²⁰F in the d5/2–s1/2–d3/2 shell model with a Gaussian force

²⁰F is modelled as one proton and three neutrons outside an inert ¹⁶O core, in the finite basis of the orbits 0d5/2, 1s1/2 and 0d3/2 at ε = 0, 0.9 and 5.1 MeV. They interact only through the force v exp(−r₁₂²/(0.8 b)²), for oscillator orbitals of length b, with v = −48, −32, −8 and 20 MeV in triplet-even, singlet-even, triplet-odd and singlet-odd states. Bound the ground-state energy E, the lowest of 394 levels.

Bounds are rounded outwards (lower ones down, upper ones up). Gaps come from the printed numbers, and each set of other percentages is rounded to sum to 100%, counting any unlisted rest.

Diagonal elements of the interaction V, in MeV:
d5/2–d5/2, J = 0…5: −1.98, −1.19, −0.71, −1.04, −0.40, −2.24
d5/2–s1/2, J = 2, 3: −0.57, −2.08 (T = 0) and −0.90, −0.17 (T = 1)
d5/2–d3/2, J = 1…4: −3.43, −1.78, −0.85, −2.24 (T = 0) and −0.29, −0.46, −0.12, −1.22 (T = 1)
s1/2–s1/2, J = 0, 1: −1.65, −2.47
s1/2–d3/2, J = 1, 2: −2.08, −1.08 (T = 0) and −0.17, −0.66 (T = 1)
d3/2–d3/2, J = 0…3: −1.42, −1.11, −0.43, −1.82
Between J = 0 pairs in d5/2, s1/2, d3/2, V ≈ [−1.98, −0.61, −1.38; −0.61, −1.65, −0.49; −1.38, −0.49, −1.42].

Average over all determinants of protons (d5/2)¹, neutrons (d5/2)³. Pair counts times means of the unrounded V, isospin 0 then 1, are 1.75·(−1.6887) + 4.25·(−0.6057) for d5/2–d5/2. With Σε = 0, this centroid gives E ≤ −5.52.

H is the sum over 6 pairs of V + (ε₁ + ε₂)/3, whose lowest eigenvalues, with their (J, T), are at least −4.092 (1, 0), −2.736 (0, 1), −2.713 (3, 0) and −2.241 (5, 0). So E ≥ 6·(−4.092) ≥ −24.56. By Yang's bound one pair state holds at most 4·22/(2·24) = 11/6 pairs, so filling the multiplets gives E ≥ (11/2)·(−4.092) + (1/2)·(−2.736) ≥ −23.88.

Minimizing ⟨H⟩ over two-body density matrices that obey necessary conditions gives a lower bound. Coupled to good angular momentum, the matrix has 63 entries, with ⟨T²⟩ ≥ 2. D, Q and G require ⟨O†O⟩ ≥ 0 for O = aa, a†a† and a†a, and T1 and T2 require ⟨O†O + OO†⟩ ≥ 0 for a†a†a† and a†a†a, in blocks labelled by the rank and isospin of O. Where a row's optimum clearly violates a block not yet imposed, one is named. The last row gives up isospin averaging, to fix exactly Z = 1 valence proton.
conditions | blocks, largest size | E ≥ | gap | violated eigenvalue | time
D | 10, 5 | −19.13 | 325% | G(1, 0): −0.40 | 20 ms
DQ | 20, 5 | −19.13 | 325% | G(1, 0): −0.40 | 20 ms
DG | 22, 8 | −12.21 | 109% | T2(5/2, 1/2): −0.052 | 40 ms
DQG | 32, 8 | −12.21 | 109% | T2(5/2, 1/2): −0.052 | 50 ms
+T1 | 45, 22 | −12.21 | 109% | T2(5/2, 1/2): −0.052 | 90 ms
+T2 | 60, 66 | −11.69 | 93% | – | 0.7 s
+sharp Z | 64, 130 | −9.96 | 39% | – | 17 s
From above, Hartree–Fock (70 ms) gives −7.73 and diagonalization (394 states, 10 ms) gives −8.72. So −9.96 ≤ E ≤ −8.72 MeV, with the lower bound from the +sharp Z row, whose own certificate isn't printed. Gaps to that upper bound are shares of 3.20 MeV, the trial state's gain below the centroid.

In the trial state, the DQG certificate's squares make up its gap of 3.49 MeV (G 67%, D 33%). Of its 12 G blocks, these matter most. Listed, from unrounded values, are the lowest eigenvalue at the DQ optimum, the MeV lost if the block is dropped, its squares' value in the trial state, and the main transitions in its leading square.
block | eigenvalue | loss | value | transitions
(1, 0) | −0.40 | 2.4 | 0.95 | 52% d3/2→d5/2, 34% d5/2→d5/2, 11% s1/2→s1/2
(3, 0) | −0.36 | 0.39 | 1.05 | 64% d5/2→d5/2, 14% s1/2→d5/2, 12% d3/2→d3/2
(2, 0) | −0.35 | 0.27 | 0.31 | 76% d3/2→s1/2, 12% s1/2→d5/2, 7% s1/2→d3/2

The orbits' occupations (uncertified), and the number of pairs in the fullest J = 0 isotriplet, with I the total spin:
optimum | d5/2 | s1/2 | d3/2 | pairs | ⟨I²⟩
DQ | 2.74 | 0.71 | 0.55 | 4.00 | −49.2
DQG | 2.96 | 0.73 | 0.31 | 1.05 | 1.5
+T1 | 2.96 | 0.73 | 0.31 | 1.05 | 1.5
+T2 | 3.01 | 0.73 | 0.26 | 1.40 | 0.2
Hartree–Fock | 3.35 | 0.56 | 0.09 | 0.36 | 18.3
diagonalization | 3.36 | 0.49 | 0.15 | 0.59 | 6.0

The lowest level of each of these spins, with the same H, has these two lower bounds and upper bound:
I | DQG | +T2, proton number fixed exactly | E ≤
0 | −12.09 | −9.61 | −7.15
1 | −12.20 | −9.91 | −8.19
2 | −11.95 | −9.94 | −8.72
3 | −11.54 | −9.71 | −8.46
4 | −10.97 | −9.25 | −8.53
5 | −10.23 | −8.57 | −7.85
6 | −9.28 | −7.66 | −6.40
These figures can't order I = 0, 1, 3 or 4 against I = 2. Above the I = 2 level, I = 5 lies at 0.15 to 2.09 and I = 6 lies at 1.06 to 3.54 MeV.